Bottom of the lowest band, from local energies, in a body-centred cubic lattice with space group Ia3̄

A particle in the infinite continuum has H = −∇² + V, where

V = 3 C₁ + 8 C₂
C₁ = cos 2x + cos 2y + cos 2z
C₂ = sin 2x cos y sin z + cyclic

Lengths are in units of a/2π and energies of (2πħ/a)²/2m, for a cube of side a. Reciprocal vectors G = (h, j, l) have integer entries with h + j + l even, and |G|² = h² + j² + l². Bound the least energy E₀, which is measured from V's mean. “+ cyclic” adds the two images, under x → y → z → x, of all the terms before it in its sum.

Bounds are rounded outwards (lower ones down, upper ones up). Percentages come from the printed numbers.

Term by term V ≥ −(3×3 + 8×3) = −33, and subdividing the cell proves V ≥ v = −9.53. To improve on E₀ ≥ −9.53, write H = (∇ + ∇S)†·(∇ + ∇S) + ε, with S real and periodic. Here ε = V + ∇²S − |∇S|² is the local energy of exp(−S). The first term is nonnegative and annihilates exp(−S), so min ε ≤ E₀ ≤ max ε (Barta).

Build S from C₁ and C₂. Each symmetrized wave C below has −∇²C = tC, so its coefficient in ∇Cᵢ·∇Cⱼ is that in CᵢCⱼ times (tᵢ + tⱼ − t)/2.

wave | t | size at most
C₁ | 4 | 3
C₂ | 6 | 3
C₃ = cos(2x + 2y) + cos(2x − 2y) + cyclic | 8 | 6
C₄ = sin 3x sin 2y cos z + cyclic | 14 | 3
C₅ = cos 3x sin y sin 2z + cyclic | 14 | 3
C₆ = cos 4x + cos 4y + cos 4z | 16 | 3
C₇ = sin 4x cos y sin z + cyclic | 18 | 3
C₈ = cos(4x + 2y) + cos(4x − 2y) + cyclic | 20 | 6
C₉ = cos(4x + 2z) + cos(4x − 2z) + cyclic | 20 | 6
C₁₀ = cos 3x sin 3y sin 2z + cyclic | 22 | 3
C₁₁ = cos 4x cos 2y cos 2z + cyclic | 24 | 3

C₁² = 3/2 + C₃ + (1/2) C₆, so |∇C₁|² = 6 − 2 C₆
C₁C₂ = (1/2) C₄ + (1/2) C₅ + (1/2) C₇, so ∇C₁·∇C₂ = −C₄ − C₅ − 2 C₇
C₂² = 3/8 + (1/4) C₂ − (1/16) C₃ + (1/4) C₄ − (1/4) C₅ − (1/8) C₆ − (1/16) C₈ + (1/16) C₉ − (1/4) C₁₀ + (1/8) C₁₁, so |∇C₂|² = 9/4 + (3/4) C₂ − (1/8) C₃ − (1/4) C₄ + (1/4) C₅ + (1/4) C₆ + (1/4) C₈ − (1/4) C₉ + (5/4) C₁₀ − (3/4) C₁₁

For S = s₁C₁ + s₂C₂, ε has mean −6 s₁² − 2.25 s₂², and its terms include C₁ times 3 − 4 s₁ and C₂ times 8 − 6 s₂ − 0.75 s₂².

The coefficients 0.75 and 4/3 would make ∇²S cancel V. Tuned for a term-by-term estimate, S = 0.09 C₁ + 0.72 C₂ gives
ε = −1.215 + 2.64 C₁ + 3.2912 C₂ + 0.0648 C₃ + 0.2592 C₄ − 0.1134 C₆ + 0.2592 C₇ − 0.1296 C₈ + 0.1296 C₉ − 0.648 C₁₀ + 0.3888 C₁₁.
The waves add up to at most 24.744 in size, so E₀ ≥ −25.96, which is no better than v.

Tuned for the true minimum, S = 0.36 C₁ + 0.67 C₂ gives
ε = −1.787625 + 1.56 C₁ + 3.643325 C₂ + 0.0561125 C₃ + 0.594625 C₄ + 0.370175 C₅ + 0.146975 C₆ + 0.9648 C₇ − 0.112225 C₈ + 0.112225 C₉ − 0.561125 C₁₀ + 0.336675 C₁₁.
Subdivision proves −5.23 ≤ ε ≤ 6.9 everywhere.

Since min ε is concave in S, it can be maximized numerically, and then proved by subdivision. The listed waves join S in order of their terms' sizes in the last ε above. The shortfall is measured from the upper end of −4.309 ≤ E₀ ≤ −4.308, which Ritz's method and a Schur complement give in 629 fully symmetric functions (the ground state is positive, so it has that symmetry).

waves in S | rounded coefficients of C₁, C₂ | E₀ ≥ | relative shortfall | time
C₁ and C₂ | 0.36, 0.67 | −5.225 | 21% | 1.7 s
+ C₄, C₇ | 0.42, 0.75 | −5.008 | 16% | 0.6 s
+ C₅, C₁₀, C₁₁ | 0.44, 0.82 | −4.836 | 12% | 0.7 s
+ C₃, C₆, C₈, C₉ | 0.48, 0.83 | −4.550 | 5.6% | 0.7 s

Add one wave to C₁ and C₂ and optimize again, for six of the nine others. C₇ with a rounded coefficient of 0.010 gives E₀ ≥ −5.138 (removing 9.5% of the shortfall), C₈ with −0.0025 gives −5.202 (2.5%) and C₁₀ with −0.013 gives −5.167 (6.3%). C₄, C₅ and C₁₁ each remove little or nothing.

Second-order perturbation theory gives −3²×(3/2)/4 − 8²×(3/8)/6 ≈ −7.375, which is provably too low, by about 71% of |E₀|.